Ground-state bootstrap of a soft mode with three components

On the whole of ℝ³, with ħ = 1, H = ½(p_x² + p_y² + p_z²) + V and
  V = −(x² + y² + z²) + 0.5(x² + y² + z²)².
Bound the ground energy E₀ on both sides.

Bounds, including derived ones, are rounded outwards (lower ones down, upper ones up). Widths and growth factors come from the printed numbers, and keep two significant digits.

Expanded, V = 0.5x⁴ + x²y² + x²z² + 0.5y⁴ + y²z² + 0.5z⁴ − x² − y² − z². The ground state is invariant under z → −z, y → −y, x → −x, (y, z) → (z, y) and (x, y) → (y, x). The partial derivatives of V are
  V_x = 2x³ + 2xy² + 2xz² − 2x
  V_y = 2x²y + 2y³ + 2yz² − 2y
  V_z = 2x²z + 2y²z + 2z³ − 2z
Stationarity, ⟨[H, O]⟩ = 0, gives
  O = xp_x: ⟨p_x²⟩ = 2⟨x⁴⟩ + 2⟨x²y²⟩ + 2⟨x²z²⟩ − 2⟨x²⟩
So E₀ = ⟨ε⟩, with ε = 1.5x⁴ + 3x²y² + 3x²z² + 1.5y⁴ + 3y²z² + 1.5z⁴ − 2x² − 2y² − 2z².

Every state has ⟨O†O⟩ ≥ 0, and the ground state also has ⟨O†[H, O]⟩ ≥ 0, as O cannot lower its energy. For O = ∂_x + W, with a polynomial W, these are ⟨P⟩ ≥ 0 and ⟨N⟩ ≥ 0, where
  P = xV_x + W² − W_x, N = ½V_xx − 2WV_x + 0.5|∇W|², and likewise in the other variables.

From below:
  O = ∂_x + x: P₁ = 2x⁴ + 2x²y² + 2x²z² − x² − 1
  O = ∂_y + y: P₂ = 2x²y² + 2y⁴ + 2y²z² − y² − 1
  O = ∂_z + z: P₃ = 2x²z² + 2y²z² + 2z⁴ − z² − 1
  ε − 0.5P₁ − 0.5P₂ − 0.5P₃ = 0.5x⁴ + x²y² + x²z² + 0.5y⁴ + y²z² + 0.5z⁴ − 1.5x² − 1.5y² − 1.5z² + 1.5
This equals 0.36 + vᵀGv, where the positive pivots of G's Gaussian elimination show that it is a sum of squares:
  v = (x² + y² + z², 1), G = [0.5, −0.75; −0.75, 1.14], pivots ≈ 0.50, 0.015
Hence E₀ ≥ 0.36.

From above:
  O = ∂_x + 2x: N₄ = −8x⁴ − 8x²y² − 8x²z² + 11x² + y² + z² + 1
  O = ∂_y + 2y: N₅ = −8x²y² − 8y⁴ − 8y²z² + x² + 11y² + z² + 1
  O = ∂_z + 2z: N₆ = −8x²z² − 8y²z² − 8z⁴ + x² + y² + 11z² + 1
  −ε − 0.22N₄ − 0.22N₅ − 0.22N₆ = 0.26x⁴ + 0.52x²y² + 0.52x²z² + 0.26y⁴ + 0.52y²z² + 0.26z⁴ − 0.86x² − 0.86y² − 0.86z² − 0.66
This equals −1.4 + vᵀGv:
  v = (x² + y² + z², 1), G = [0.26, −0.43; −0.43, 0.74], pivots ≈ 0.26, 0.029
Hence E₀ ≤ 1.4.

Give weight 1 to x, y and z and weight 2 to each momentum. Both conditions, for all O up to a total weight, and stationarity, for products of two such O, form a semidefinite program in the moments. Its least and greatest ⟨H⟩ bound E₀, and its duals are checked exactly. The width between the bounds is relative to the zero-point energy, E₀ − min V ≈ 1.36.

constraints | free moments | lower | upper | width | seconds
⟨V⟩ with position moments only | 3 | −0.5001 | none | — | 0.03
weight 2, without ⟨O†[H, O]⟩ ≥ 0 | 3 | 0.37 | none | — | 0.04
weight 2 (13 operators) | 3 | 0.37 | 1.37 | 0.74 | 0.06
weight 3 (32 operators) | 7 | 0.8473 | 1.01 | 0.12 | 0.2
weight 4 (71 operators) | 13 | 0.856501 | 0.8608 | 0.0032 | 0.4
weight 5 (140 operators) | 22 | 0.85651365 | 0.8565171 | 2.5×10⁻⁶ | 0.8
weight 6 (259 operators) | 36 | 0.85651394 | 0.85651395 | 7.4×10⁻⁹ | 2

Trial states give E₀ ≤ 0.885 (Hartree product) and E₀ ≤ 0.85651395 (24 oscillator states a variable). The bootstrap's upper bound passes the first at weight 4.

With constraints left out at weight 4, each bound's distance from the opposite end of the best interval, [0.85651394, 0.85651395], grows by the factor in brackets:

restriction | lower | upper
momenta appear in no product | 0.829 (×2100) | 1.37 (×120)
no O above weight 2 mixes variables | 0.784 (×5600) | 1.11 (×59)
no O above weight 2 mixes three variables | 0.856444 (×5.4) | 0.8610 (×1.0)
⟨O†O⟩ only without momenta | 0.34 (×40000) | 0.903 (×11)
⟨O†O⟩ only to weight 3 | 0.8491 (×570) | 0.885 (×6.6)

The same constraints bound other means. The further columns are uncertified.

mean of | certified at weight 4 | a loose optimum at weight 2, without ⟨O†[H, O]⟩ ≥ 0 | Hartree product state
x² | [0.4028, 0.4060] | 0.5000 | 0.39
x²y² | [0.14558, 0.14646] | 0.083 | 0.16
x⁴ | [0.4368, 0.4393] | 0.5833 | 0.41
p_x² | [0.6506, 0.6524] | 0.50 | 0.66

The loose optimum has ⟨x⁴⟩/⟨x²⟩² = 2.33, while the true ratio is in [2.649, 2.708]. O = x − 0.06x³ − 0.06xy² − 0.06xz² has zero mean, ⟨O[H, O]⟩ ≤ 0.3936 and ⟨O²⟩ ≥ 0.3214, so E₁ − E₀ ≤ 1.225 (diagonalization gives 1.211). The variance of x is at least 0.402, so the dipole sum rule makes its polarizability at least 4 × 0.402² ≥ 0.646.